Seven strictly correlated electrons in a dome-shaped dot with an exponential core

In the continuous plane, seven electrons have a density ρ that is the sum of a part ∝ exp(−2r), holding 1, and a part ∝ √(1 − r²/16) for r < 4, holding 6. Pairs at distance d repel with w = 1/d − 1/√(d² + 4). V is the least mean repulsion of any plan, a joint distribution of the 7 positions with density ρ.

Bounds on V are rounded outwards (lower ones down, upper ones up), and percentages come from the printed numbers unless stated otherwise.

A first bound uses only ∫r²ρ = 1·1.5 + 6·6.4 = 39.9. As Σ_{i<j} d² = 7Σ|r_i|² − |Σr_i|², the mean d² of the 21 pairs is at most (1/3)·39.9 = 13.3, and since w is falling and convex in d², V is at least 21 times w at that d²: V ≥ 0.70.

Upper bounds. The mean number N(r) within r is 1, 2, … at r = 0.908, 1.49, 1.99, 2.45, 2.89, 3.34. Cut ρ into 1400 thin annuli of equal weight, deal them into 200 equally likely configurations, optimize each one's angles and rotate it at random. Placing electrons at N(r) = t, 1 + t, 2 + t, … for 0 < t < 1 gives V ≤ 1.4283, the zigzag t, 2 − t, 2 + t, 4 − t, 4 + t, … gives 1.3867, and annealing the deal gives 1.3799 (4 s).

Lower bounds. Suppose w ≥ g = u(r) + u(r′) + Σ_{l≤L} K_l(r, r′) cos lθ at all radii and mutual angles θ, where each kernel K_l is positive semidefinite. Summed over all pairs and self-pairs, its term is a sum of squared multipole moments, which average at least those of ρ (zero for l > 0). So V ≥ 6∫ρu + ½∬ρρK₀ − ½Σ∫ρK_l(r, r). A semidefinite program finds g in 18 radial splines, and interval arithmetic checks it everywhere, lowering it slightly where needed. Gaps to the best plan are relative to its repulsion:
L | unknowns | V ≥ | gap | time | g at r = r′ = 2.2
0 | 171 | 0.7706 | 44% | 6 s | 0.0204
1 | 342 | 1.1859 | 14% | 11 s | 0.0488 + 0.0422 cos θ
2 | 513 | 1.3316 | 3.5% | 10 s | 0.0761 + 0.0830 cos θ + 0.0273 cos 2θ
3 | 684 | 1.3692 | 0.78% | 10 s | 0.0931 + 0.1078 cos θ + 0.0448 cos 2θ + 0.0116 cos 3θ
4 | 855 | 1.3715 | 0.61% | 14 s | 0.0971 + 0.1143 cos θ + 0.0497 cos 2θ + 0.0147 cos 3θ + 0.0015 cos 4θ
6 | 1197 | 1.3720 | 0.57% | 20 s | 0.0966 + 0.1136 cos θ + 0.0493 cos 2θ + 0.0144 cos 3θ + 0.0013 cos 4θ + 0.0001 cos 5θ + 0.0001 cos 6θ
8 | 1539 | 1.3721 | 0.57% | 33 s | 0.0964 + 0.1131 cos θ + 0.0484 cos 2θ + 0.0144 cos 3θ + 0.0013 cos 4θ + 0.0001 cos 5θ + 0.0002 cos 6θ + 0.0003 cos 7θ
12 | 2223 | 1.3722 | 0.56% | 55 s | 0.0964 + 0.1131 cos θ + 0.0485 cos 2θ + 0.0144 cos 3θ + 0.0013 cos 4θ + 0.0001 cos 5θ + 0.0002 cos 6θ + 0.0003 cos 7θ
Terms of g under 0.00005 in size are left out.

So 1.3722 ≤ V ≤ 1.3799. What follows is uncertified. In the best plan, multipole fluctuations account for 4% of the unrounded gap (l = 0), 16% (l = 1), 6% (l = 2), 4% (l = 3), 8% (l = 4) and 4% (l = 5). The rest is any other l, w − g on the plan's pairs, and discretization.

The bound's derivative approximates the Kantorovich potential v = δV/δρ; a trap −v would balance the repulsion. The last three columns are averages over the best plan, for an electron at r and for the count within r:
r | N(r) | ρ | v − v(3.8) | outward force | distance to nearest neighbour | count's variance
0.33 | 0.20 | 0.51 | 0.836 | 0.17 | 1.8 | 0.16
0.64 | 0.59 | 0.35 | 0.773 | 0.25 | 1.7 | 0.24
1.1 | 1.31 | 0.24 | 0.642 | 0.32 | 1.7 | 0.22
1.4 | 1.84 | 0.21 | 0.545 | 0.34 | 1.8 | 0.43
1.8 | 2.60 | 0.18 | 0.416 | 0.31 | 2.0 | 0.24
2.1 | 3.22 | 0.16 | 0.327 | 0.28 | 2.1 | 0.17
2.4 | 3.88 | 0.15 | 0.249 | 0.25 | 2.3 | 0.33
2.7 | 4.56 | 0.13 | 0.180 | 0.21 | 2.4 | 0.72
2.9 | 5.02 | 0.13 | 0.139 | 0.19 | 2.4 | 0.67
3.2 | 5.69 | 0.11 | 0.0852 | 0.16 | 2.5 | 0.21
3.5 | 6.31 | 0.087 | 0.0396 | 0.14 | 2.6 | 0.24
3.8 | 6.81 | 0.056 | 0 | 0.12 | 2.8 | 0.15

How closely the rounded series for g follow w at r = r′ = 2.2:
θ | w | L = 1 | L = 2 | L = 4 | L = 12
15° | 1.2606 | 0.0896 | 0.1799 | 0.2617 | 0.2584
30° | 0.4436 | 0.0853 | 0.1616 | 0.2202 | 0.2174
45° | 0.2114 | 0.0786 | 0.1348 | 0.1660 | 0.1650
60° | 0.1182 | 0.0699 | 0.1040 | 0.1140 | 0.1141
75° | 0.0742 | 0.0597 | 0.0739 | 0.0740 | 0.0739
90° | 0.0510 | 0.0488 | 0.0488 | 0.0489 | 0.0490
105° | 0.0379 | 0.0379 | 0.0310 | 0.0356 | 0.0362
120° | 0.0301 | 0.0277 | 0.0210 | 0.0291 | 0.0294
150° | 0.0224 | 0.0123 | 0.0179 | 0.0222 | 0.0222
180° | 0.0204 | 0.0066 | 0.0204 | 0.0193 | 0.0185

Each program's dual is a relaxed pair distribution. In any plan 7 + 2⟨Σ_{i<j} cos lθ⟩ is a mean square, but these distributions need to keep it nonnegative only for l ≤ L:
l | L = 1 | L = 2 | L = 4 | L = 12 | plan
1 | 0.5 | 0.5 | 0.1 | 0.1 | 0.1
2 | −29 | 2.2 | 2.1 | 2.1 | 2.3
3 | 23 | −17 | 1.0 | 1.0 | 0.4
4 | 30 | 29 | 1.2 | 1.4 | 4
5 | −14 | 8 | 19 | 17 | 14
6 | −4 | 21 | 6 | 9 | 12

Some of the plan's configurations, as radii and angles from the outermost, with their repulsion before rounding:
3.6 at 0°, 3.3 at 95°, 2.4 at 229°, 2.1 at 155°, 1.9 at 303°, 1.4 at 45°, 0.22 at 216°: repulsion 1.39
3.8 at 0°, 2.8 at 177°, 2.6 at 244°, 2.4 at 110°, 1.6 at 311°, 1.4 at 42°, 0.42 at 185°: repulsion 1.41
3.6 at 0°, 3.1 at 178°, 2.6 at 246°, 2.5 at 112°, 1.4 at 310°, 1.4 at 46°, 0.57 at 182°: repulsion 1.39
3.5 at 0°, 3.1 at 145°, 3.1 at 216°, 2.0 at 80°, 2.0 at 281°, 0.98 at 1°, 0.71 at 180°: repulsion 1.35
3.3 at 0°, 3.3 at 157°, 3.2 at 229°, 2.2 at 92°, 1.7 at 290°, 0.93 at 22°, 0.85 at 185°: repulsion 1.35